Saturation field of competing exchange on the bilayer triangular lattice, J = (1, −1)

Spins 1/2 sit on the infinite bilayer triangular lattice. Its 2D cell has two sites (A1, A2), and A1(1,0) is A1 shifted by (1,0) cells. Each cell's seven bonds form two symmetry classes:
class 1, J₁ = 1: A1–A1(1,0), A1–A1(0,1), A1–A1(1,−1), A2–A2(1,0), A2–A2(0,1), A2–A2(1,−1) (in a layer, making separate nets)
class 2, J₂ = −1: A1–A2 (rungs, making dimers)
H = Σ J Sᵢ·Sⱼ − h Σ Sᶻᵢ counts each bond once, with ħ = 1. Bound h*, the least h at which the fully polarized state is a ground state.

Bounds are rounded outwards (lower ones down, upper ones up), and a tiny safety margin can shift even round values. Gaps come from the printed bounds.

Let p₁, p₂ average the singlet projector Π = 1/4 − S·S by class, and n average ν = 1/2 − Sᶻ. A cell's energy exceeds the polarized state's by −6p₁ + p₂ + 2hn. Since 0 ≤ Πᵢⱼ ≤ νᵢ + νⱼ, and the antiferromagnetic couplings sum to 6 at A1, h* ≤ 6.

Give a magnon, or one flipped spin, the amplitudes u = 1, 1 on A1, A2, changing sign with each step along the second axis. A bond's Π is then (Δu)²/2, and by class Σ(Δu)² is 4 × 2² = 16 and 0. So h* ≥ 16/(2 × 2) = 4.

This optimized state lies below the polarized one for h under its entry, by interval arithmetic.
state | h* ≥
one magnon, with Bloch phases (120°, −120°) per cell | 4.500
A search for compact bound states of two, three or four magnons found none that beats one magnon.

Spread the coefficients of −6p₁ + p₂ + 2hn over a cluster to make an operator W, perhaps with added terms whose weights cancel over equivalent places. If W ≥ 0, then summing its symmetry copies shows that no state lies below the polarized one, so h* ≤ h. Here is one of 6 clusters tried with tuned weights, the best trade-off of bound and simplicity in its size range:
I, a class-1 triangle with one of its twelve neighbours: A1, A1(1,0), A1(0,1), A2(1,0)
The table has the best h at which a search by Newton's method certified each, to 0.001, with the number of free weights in brackets.
cluster | sites | equal weights | tuned weights | added pair terms | added three-site terms | gap relative to 4.500 | seconds
I | 4 | 6.001 | 4.501 (3) | 4.501 (5) | 4.501 (6) | 0.022% | 0.3

At h = 4.51, number the sites of I from 1 to 4 and share out these weights evenly:
Π, class 1, total −6: −4 over 1–2, 2–3; −2 over 1–3
Π, class 2, total 1: 1 over 2–4
ν, total 9.02: 6.02 over 1, 3; 3 over 2; 0 over 4
With 1 to 4 flipped spins, W's lowest levels are 0.0020, 0.14, 3.0, 9.0. Interval Cholesky factorization proves W ≥ 0.0019 outside the polarized state, where it vanishes, so h* ≤ 4.51. The table's 4.501 comes from a separate certificate at that h, with the weights tuned to seven decimals.

The best upper bound is the table's entry for I with tuned weights, whose certificate isn't printed. So 4.500 ≤ h* ≤ 4.501. The two sides are only 0.001 apart.